A lower bound worked in full for H₃SiNCH₂, (4e, 3o)

The model geometry is Cs, with these bond lengths in Å: C–N 1.26; Si–N 1.76; C–H1 1.11; C–H2 1.10; Si–H3, Si–H4 1.49; Si–H5 1.50. Angles: C–N–Si 125°, H5–Si–N 113°, H3–Si–N 108°, H1–C–N 125°, H2–C–N 120°. Dihedrals: H3–Si–N–C −121°, C–N–Si–H5 0°, H1–C–N–Si 0°, H2–C–N–Si 180°. H is the Coulomb Hamiltonian of 4 electrons in the 3 natural orbitals of a ¹A′ CASSCF/def2-SVP solution, with 14 inner orbitals (12 a′, 2 a″) kept full.

Orbitals (Cs labels; main atomic weights):
1 (a′): σ(Si–N, C–H); N 2s 33%, N 2p 28%, C 2s 12%
2 (a″): π(C–N); N 2p 54%, C 2p 43%
3 (a″): π*(C–N); C 2p 56%, N 2p 44%

With E_pq = Σ_σ a†_pσ a_qσ, and leaving out the constant energy of the nuclei and inner orbitals, H = Σ h_pq E_pq + ½ Σ (pq|rs)(E_pq E_rs − δ_qr E_ps). The integrals below, rounded to whole millihartrees (mEh), define this finite model, whose lower bounds say nothing about the continuum. Those not related to them by permutation symmetry are zero.
h₁₁ = −2093, h₂₂ = −1789, h₃₃ = −1480, h₂₃ = 192
(11|11) = 505, (22|22) = 496, (33|33) = 529, (11|22) = 433, (11|33) = 456, (22|33) = 498
(12|12) = 35, (13|13) = 56, (23|23) = 153
(11|23) = −81, (12|13) = −21, (22|23) = −45, (23|33) = −27

Enclose its lowest singlet energy E by a trial state and a certificate short enough to check.

Energy bounds are rounded outwards (lower ones down, upper ones up), and floors on eigenvalues are rounded down. Gaps come from the printed energies.

The determinant Φ with occupations |220⟩ has E₀ = 2h₁₁ + 2h₂₂ + (11|11) + (22|22) + 4(11|22) − 2(12|12) = −5101. These orthogonal functions have its spin:
E₃₂²Φ/2, with coupling to Φ (23|23) = 153, lies −2h₂₂ + 2h₃₃ − (22|22) + (33|33) − 4(11|22) + 4(11|33) + 2(12|12) − 2(13|13) = 701 above it
E₃₁²Φ/2, with coupling to Φ (13|13) = 56, lies −2h₁₁ + 2h₃₃ − (11|11) + (33|33) − 4(11|22) + 4(22|33) + 2(12|12) − 2(23|23) = 1274 above it
On Φ and these, H − E₀ has the lower triangle [0; 153, 701; 56, 35, 1274]. The coefficients 1, −0.21, −0.04 give E ≤ −5101 − 35.1995/1.0457 ≤ −5134.66. Full CI, which is numerically exact, gives E ≤ −5134.679, so the correlation energy E₀ − E is 33.679 mEh.

On 4 electrons, H is a sum over pairs of K = (h + h′)/3 + v, where h and h′ act on the pair's two electrons and v is their repulsion. A singlet has on average 3 singlet and 3 triplet pairs. Each costs at least K's lowest eigenvalue for its spin (the D condition). The normalized pair 11 has 2×(−2093)/3 + 505 = −890.3, and 12 has (−2093 − 1789)/3 + 433 ± 35. Here are K's blocks, as rounded lower triangles, each with a floor on its eigenvalues that was proved by exact elimination.
Singlet 11, 22, 23, 33: [−890.3; 35.0, −696.7; −29.7, 26.9, −438.7; 56.0, 153.0, 52.3, −457.7] ≥ −902.1
Singlet 12, 13: [−826.0; −38.0, −679.0] ≥ −835.3
Triplet 12, 13: [−896.0; 4.0, −791.0] ≥ −896.2
Triplet 23: at least −744.7
So E ≥ −3×902.1 − 3×896.2 = −5394.9, a gap of 773% of the correlation energy.

Holes give the Q condition. The full shell has the Fock elements F₁₁ = −2093 + 505 + 2×433 − 35 + 2×456 − 56 = 99, F₂₂ = −1789 + 496 + 2×433 − 35 + 2×498 − 153 = 381, F₃₃ = −1480 + 529 + 2×456 − 56 + 2×498 − 153 = 748 and F₂₃ = −21, and the energy tr(h + F) = −4134. Its 2 holes have −F for h and the same repulsion, and form one singlet pair.
Singlet 11, 22, 23, 33: [307.00; 35.00, −266.00; −29.70, −33.94, −478.00; 56.00, 153.00, −8.49, −967.00] ≥ −1000.68
Singlet 12, 13: [−12.00; −81.00, −335.00] ≥ −354.18
So E ≥ −4134 − 1000.68 = −5134.68, which is exact but for rounding, since any state of one pair is allowed.